Weighted cluster bounds for the spinless t–V model on a two-dimensional net with pentagons and three sites per cell at n = 1/2

Spinless fermions move on an infinite two-dimensional lattice with sites A, B and C in each cell. Each cell's bonds, with the far end's cell offset in brackets, are of two types:
  α: A–B, B–C, B–A(1,0), C–B(1,1)
  β: B–B(0,1)
Coordination numbers are 2 for A and C, and 6 for B.

  H = Σ_bonds [−t T_ij + V q_i q_j],

with T_ij = c†_i c_j + h.c. and q_i = n_i − ½. Here t = 1 and V = 1.5. There are n = 1/2 fermions per site, or 3/2 per cell, and e is the ground-state energy per site. How well do clusters of 2 to 14 sites bound e from below?

Bounds are rounded outwards (lower ones down, upper ones up). Unless stated otherwise, gaps and percentages come from the printed numbers.

Single bonds. First write H as a sum of two-site operators h.
  α, 4 per cell (1 = A, 2 = B): h = −T_12 + 1.5 q_1 q_2. With N = 0 to 2 fermions the lowest levels are 0.375, −1.375 and 0.375.
  β, 1 per cell (1 = B, 2 = B): the same h as α.
The minima add, so e ≥ [4 × (−1.375) − 1.375]/3 ≥ −2.2917.

Upper bounds come from trial states. Uncorrelated sites, filled at random, have energy 0. A Hartree–Fock state in a tripled cell (densities that differ by up to 0.67 on equivalent sites) gives e ≤ −0.8178. Separate strips holding 9/10 of the bonds, in matrix-product states of bond dimension 120, give e ≤ −0.8101. Large domains of trial states with densities 1/3 and 2/3 give e ≤ −0.8383. A gap is the distance from a lower bound to −0.8383, relative to the energy 0.8383 gained over the uncorrelated sites.

Anderson's clusters. Averaging a ground state over the lattice's symmetries keeps its energy and gives equivalent terms equal means. The equivalent sites are A ~ C. So if a cluster operator h has the same total coefficient, for each type of term, as one cell of H − μ Σ q_i, then 3e = ⟨h⟩, which is at least the lowest level λ of h over all sectors of particle number. Each bound has its own best μ, and a cluster's means refer to a mixture of the lowest states of h with the right density. The table gives the lower bound on e when each total is shared equally, and when the shares are optimized. Sites are named by position, so B10 is site B of cell (1,0).
row | sites | shape | bonds | largest sector | equal weights | optimized | gap | seconds
(a) | A00 B00 B01 | path | 1α 1β | 3 | −1.8666 | −1.8666 | 123% | <0.1
(b) | B00 C00 B01 A11 | path | 2α 1β | 6 | −1.8666 | −1.8666 | 123% | <0.1
(c) | B00 C00 B01 B11 | path | 2α 1β | 6 | −1.5757 | −1.5318 | 83% | <0.1
(d) | B00 C00 B01 A11 B11 | 5-ring | 4α 1β | 10 | −1.2885 | −1.2787 | 53% | <0.1
(e) | B00 C00 B01 C01 A11 B11 | 5-ring, one dangling site | 5α 1β | 20 | −1.3052 | −1.2145 | 45% | 0.1
(f) | B00 C00 B01 C01 A11 B11 B12 | two 5-rings | 6α 2β | 35 | −1.2351 | −1.1913 | 42% | 0.1
(g) | B00 C00 B01 C01 A10 B10 A11 B11 | two 5-rings, one dangling site | 7α 2β | 70 | −1.2381 | −1.1719 | 40% | 0.3
(h) | B00 C00 A10 B10 C10 B11 A21 B21 | two 5-rings | 8α 1β | 70 | −1.2318 | −1.1682 | 39% | 0.1
(i) | B00 C00 B01 C01 B02 A11 B11 A12 B12 | three 5-rings | 8α 3β | 126 | −1.2113 | −1.1534 | 38% | 0.3
(j) | B00 C00 A10 B10 A11 B11 C11 B12 A21 | 5-ring, four dangling sites | 7α 2β | 126 | −1.1071 | −0.9387 | 12% | 0.4
(k) | B00 C00 A01 B01 C01 B02 A11 B11 A12 B12 | three 5-rings, one dangling site | 9α 3β | 252 | −1.1949 | −1.0278 | 23% | 0.5
(l) | B00 C00 B01 C01 B10 A11 B11 C11 B12 A21 | two 5-rings, three dangling sites | 8α 3β | 252 | −1.1469 | −0.9323 | 11% | 0.6
(m) | B00 C00 B01 C01 A11 B11 C11 B12 A21 B21 A22 B22 | four 5-rings | 12α 3β | 924 | −1.1483 | −0.9611 | 15% | 1
(n) | B00 C00 B01 C01 A10 B10 A11 B11 C11 B12 A21 B21 | three 5-rings, three dangling sites | 11α 3β | 924 | −1.1856 | −0.9277 | 11% | 2
(o) | B00 C00 B01 C01 A10 B10 C10 A11 B11 C11 B12 A21 B21 B22 | five 5-rings | 14α 4β | 3432 | −1.1359 | −0.9205 | 9.8% | 20
With equal weights (e), (g), (k), (l), (m), (n) and (o) each lose to some smaller cluster. Optimized, (j) with 9 sites beats every equal-weight row. At equal size, optimized (j) beats (i), (l) beats (k) and (n) beats (m) despite having fewer bonds.

Number the sites as listed, from 1. Row (c) has bonds α 12 24, β 13. Its optimized weights, at μ = 0, round to
  h = −2.66 T_12 − 1.34 T_24 − T_13 + 3.18 q_1 q_2 + 2.82 q_2 q_4 + 1.5 q_1 q_3.
With 0, 1, 2, … fermions the lowest levels are about 1.87, −3.80, −4.595, −3.80, 1.87. The proved minimum gives e ≥ −4.5953/3 ≥ −1.5318.

Row (d) has bonds α 12 25 34 45, β 13. Its optimized weights, at μ = −1.03, round to
  h = −2.1(T_12 + T_34)/2 − 1.9(T_25 + T_45)/2 − T_13 + 3.24(q_1 q_2 + q_3 q_4)/2 + 2.76(q_2 q_5 + q_4 q_5)/2 + 1.5 q_1 q_3 + 2.06(q_2 + q_4)/2 + 0.05(q_1 + q_3)/2 + 0.98 q_5.
The levels are about 0.33, −2.77, −3.839, −3.836, −0.55, 3.42. The proved minimum gives e ≥ −3.8387/3 ≥ −1.2796. A separate certificate, not shown, has less rounded coefficients, and its own minimum over all particle numbers gives −1.2787.

Row (e) has bonds α 12 26 34 35 56, β 13. Its optimized weights, at μ = −0.09, round to
  h = −0.42 T_12 − 0.72 T_26 − 0.84 T_34 − 1.34 T_35 − 0.68 T_56 − T_13 + 0.74 q_1 q_2 + 1.02 q_2 q_6 + 1.44 q_3 q_4 + 1.87 q_3 q_5 + 0.93 q_5 q_6 + 1.5 q_1 q_3 + 0.26 q_2 − 0.38 q_4 + 0.3 q_5 + 0.22 q_1 − 0.3 q_3 + 0.17 q_6.
The levels are about 1.74, −2.22, −3.645, −3.647, −3.646, −1.70, 2.01. The proved minimum gives e ≥ −3.6468/3 = −1.2156. A separate certificate with less rounded coefficients gives −1.2145.

Row (j) has bonds α 12 13 26 34 56 67 69, β 46 68. In its certificate, at μ = −0.01, h is the sum over rows of the coefficient times the average of the operators.
operators | equal share | mean at equal shares (uncertified) | optimized coefficient, rounded
T_ij on α bonds, total −4:
  T_12 | 1/7 | 0.87 | −0.07
  T_13 | 1/7 | 0.36 | −0.01
  T_26 | 1/7 | 0.25 | −0.75
  T_34 | 1/7 | 0.89 | 0
  T_56, T_67, T_69 | 3/7 | 0.42 | −3.17
T_ij on β bonds, total −1:
  T_46 | 1/2 | 0.21 | −0.45
  T_68 | 1/2 | 0.36 | −0.55
q_i q_j on α bonds, total 6:
  q_1 q_2 | 1/7 | −0.21 | 0.61
  q_1 q_3 | 1/7 | −0.07 | 0.61
  q_2 q_6 | 1/7 | −0.04 | 2.78
  q_3 q_4 | 1/7 | −0.21 | 0.56
  q_5 q_6, q_6 q_7, q_6 q_9 | 3/7 | −0.14 | 1.44
q_i q_j on β bonds, total 1.5:
  q_4 q_6 | 1/2 | −0.03 | 1.49
  q_6 q_8 | 1/2 | −0.14 | 0.01
q_i on A and C, total 0.02:
  q_2 | 1/5 | 0.01 | 0.01
  q_3 | 1/5 | 0.01 | 0
  q_5, q_7, q_9 | 3/5 | −0.01 | 0.01
q_i on B, total 0.01:
  q_1 | 1/4 | 0.004 | 0
  q_4 | 1/4 | 0.01 | 0
  q_6 | 1/4 | 0.004 | 0.01
  q_8 | 1/4 | −0.01 | 0
The levels are about 1.86, −2.23, −2.821, −2.823, −2.814, −2.808, −2.814, −2.809, −2.22, 1.89. The proved minimum gives e ≥ −2.8226/3 ≥ −0.9409. A separate certificate with less rounded coefficients gives −0.9387. Equal weights let ⟨T_34⟩ exceed ⟨T_26⟩ by 0.64, and the optimum brings both to about 0.43.

Reweighting (j) gains 0.1684, or 63% of its gap at equal weights. By the unrounded bounds of separate runs, reweighting only T_ij gives 75% of that gain, only q_i q_j gives 44% and only q_i gives 1%. Reweighting all but T_ij gives 45%, all but q_i q_j gives 76% and all but q_i gives over 99%.

The gap 0.1004 of (j) splits among the terms of H by the difference of their uncertified means:
term | coefficient per site | mean in the bound | in the best trial state | part of the gap
T_ij on α bonds | −4/3 | 0.4289 | 0.4350 | −0.0081
T_ij on β bonds | −1/3 | 0.2086 | 0.1800 | 0.0095
q_i q_j on α bonds | 2 | −0.1275 | −0.1044 | 0.0462
q_i q_j on β bonds | 0.5 | −0.0846 | 0.0209 | 0.0528

Result: −0.9205 ≤ e ≤ −0.8383, a gap of 9.8%. The lower bound comes from row (o), by a separate certificate that is not shown. The best single-domain mean-field energy found, −0.8178, is too high by 0.0205 to 0.1027.